One qubit and two modes with rotating-wave and tilted coupling

With Pauli matrices X, Y, Z and untruncated oscillators a and b, in units of a's quantum,
H = Z + a†a + 1.5b†b + [(0.8X − 0.8iY)a† + h.c.] + (0.6X + 0.3Z)(b + b†).
Bound the ground energy E from below, by sums of squares and by constraints on the ground state's moments.

Bounds are rounded outwards (lower ones down, upper ones up). Gaps and percentages come from the printed numbers, unless stated otherwise.

H is real. A Ritz state with up to 8 quanta gives E ≤ −1.37952465, which is S ≈ 0.380 below the uncoupled level at −1.000. Dropping the squares A†A with A = 0.8X − 0.8iY + a and 1.5A†A with A = 0.4X + 0.2Z + b leaves −1.58 − 0.28Z, so E ≥ −1.8600, a gap of 1.3 S.

Any other squares A†A may be dropped too, if what remains acts on the qubit alone. Letting A combine a, a†, b, b† and qubit operators of the same symmetry gives −1.6363, closing 47% of that gap. Further terms in A, the best pair first, with the runners-up in brackets:
Za and Za†: −1.4193, 92% closed (in their place, the pair with Zb would reach about −1.5488 and that with Xb −1.5894).
iYb and iYb†: −1.4037, 95% closed (in their place, the pair with Zb would reach about −1.4065 and that with Xa −1.4097).
Zb and Zb†: −1.3953, 97% closed (in their place, the pair with Xb would reach about −1.3958 and that with Xa −1.4003).
Xa and Xa†: −1.3872, 98% closed (in their place, the pair with iYa would reach about −1.3880 and that with Xb −1.3894).

Pruned and rounded, such a certificate is H = R + Σ Qᵢⱼvᵢ†vⱼ, with Q positive semidefinite and given by its lower triangle:
v = (X, iY, Z, a, a†, b, b†, Za, Za†),
Q = [0.599; −0.437, 0.619; 0.129, 0, 0.069; 0.082, −0.14, −0.024, 0.1; 0.007, 0.1, 0.024, −0.033, 0.064; 0.536, −0.041, 0.287, −0.017, 0.009, 1.481; 0.064, −0.041, 0.013, −0.009, 0.017, 0, 0.019; −0.524, 0.614, −0.039, −0.063, 0.033, −0.017, −0.089, 0.768; 0.036, 0.097, 0.039, −0.033, 0.063, 0.089, 0.017, 0.033, 0.068].
Expanding reproduces H's terms with oscillators, for example:
Xa: 0.082 + 0.007 + 0.614 + 0.097 = 0.8
iYa: 0.524 + 0.036 + 0.14 + 0.1 = 0.8
Xb: 0.536 + 0.064 = 0.6
Zb: 0.287 + 0.013 = 0.3
a†a: 0.1 + 0.064 + 0.768 + 0.068 = 1
b†b: 1.481 + 0.019 = 1.5
a: −0.039 + 0.039 = 0
Za: −0.024 + 0.024 = 0
iYb: 0.041 − 0.041 = 0
a²: −0.033 + 0.033 = 0
What remains is R = −1.438, so E ≥ −1.438. This short version closes 88% of the first gap.

Allowing every A that is linear in the oscillators is the same as minimizing ⟨H⟩ over moments of degree 2 with all ⟨A†A⟩ ≥ 0, and gives −1.3871. An eigenstate also has ⟨[H, O]⟩ = 0, which that optimum violates. Of the most violated cases, these four gain most, with shares from unrounded bounds:
[H, Xb] = −0.6 + 0.3iY − 1.5Xb + 2iYb + 1.6(Zab − Za†b) + 0.6i(Yb² + Yb†b) has the mean 0.065. Imposed alone, it closes 14% of what is left.
[H, iYb] = 0.3X − 0.6Z + 2Xb − 1.5iYb − 1.6(Zab + Za†b) + 0.6(Xb² + Xb†b) − 1.2(Zb² + Zb†b) has the mean −0.062. Imposed alone, it closes 5.2% of what is left.
[H, Xa] = −0.8 − 0.8Z − Xa + 2iYa + 1.6(Za² − Za†a) + 0.6i(Yab + Yb†a) has the mean 0.053. Imposed alone, it closes 4.3% of what is left.
[H, iYa] = −0.8 − 0.8Z + 2Xa − iYa − 1.6(Za² + Za†a) + 0.6(Xab + Xb†a) − 1.2(Zab + Zb†a) has the mean −0.044. Imposed alone, it closes 1.9% of what is left.
A ground state has ⟨O†[H, O]⟩ ≥ 0 as well, since O cannot lower its energy. The cases that limit the fourth moments are
O = a²: ⟨1.6Xa†²a − 1.6iYa†²a + 2a†²a²⟩ ≤ 0.
O = ab: ⟨0.6Xa†b†a + 0.3Za†b†a + 0.8Xa†b†b − 0.8iYa†b†b + 2.5a†b†ab⟩ ≤ 0.
O = b²: ⟨1.2Xb†²b + 0.6Zb†²b + 3b†²b²⟩ ≤ 0.

In the table O runs over the products whose commutator fits the degree, and ⟨Oᵢ†[H, Oⱼ]⟩ is a positive matrix.
constraints | moments | lower bound | gap/S | time
degree 2: squares | 32 | −1.3871 | 0.020 | 10 ms
and [H, O] | 32 | −1.3853 | 0.015 | 10 ms
and O†[H, O] | 32 | −1.3853 | 0.015 | 20 ms
degree 4: squares alone | 145 | −1.3871 | 0.020 | 70 ms
and O†[H, O] for O = a², ab, b² | 145 | −1.37963 | 2.8e-4 | 50 ms
and [H, O] | 145 | −1.379576 | 1.4e-4 | 60 ms
and O†[H, O] | 145 | −1.37952490 | 6.6e-7 | 0.1 s
Squares of degree 4 alone gain nothing, as their quartic terms cannot cancel. The solver's residuals are bounded with the ground state's ‖aᵏψ‖ ≤ 1.6ᵏ and ‖bᵏψ‖ ≤ 0.6ᵏ, which follow from taking those powers for O. Maximizing ⟨H⟩ under the last row's constraints gives E ≤ −1.37900 with no trial state.

With ⟨H⟩ held below the Ritz bound, the sixth row encloses these moments of the equal mixture of ground states:
moment | first row's optimum (uncertified) | proved
⟨Z⟩ | −0.354 | [−0.388, −0.385]
⟨Xa⟩ | −0.523 | [−0.4924, −0.4915]
⟨iYa⟩ | −0.338 | [−0.320, −0.317]
⟨Xb⟩ | −0.323 | [−0.3117, −0.3111]
⟨Zb⟩ | −0.159 | [−0.168, −0.166]
⟨a²⟩ | 0.148 | [0.138, 0.140]
⟨a†a⟩ | 0.610 | [0.564, 0.567]
⟨b†b⟩ | 0.144 | [0.1417, 0.1424]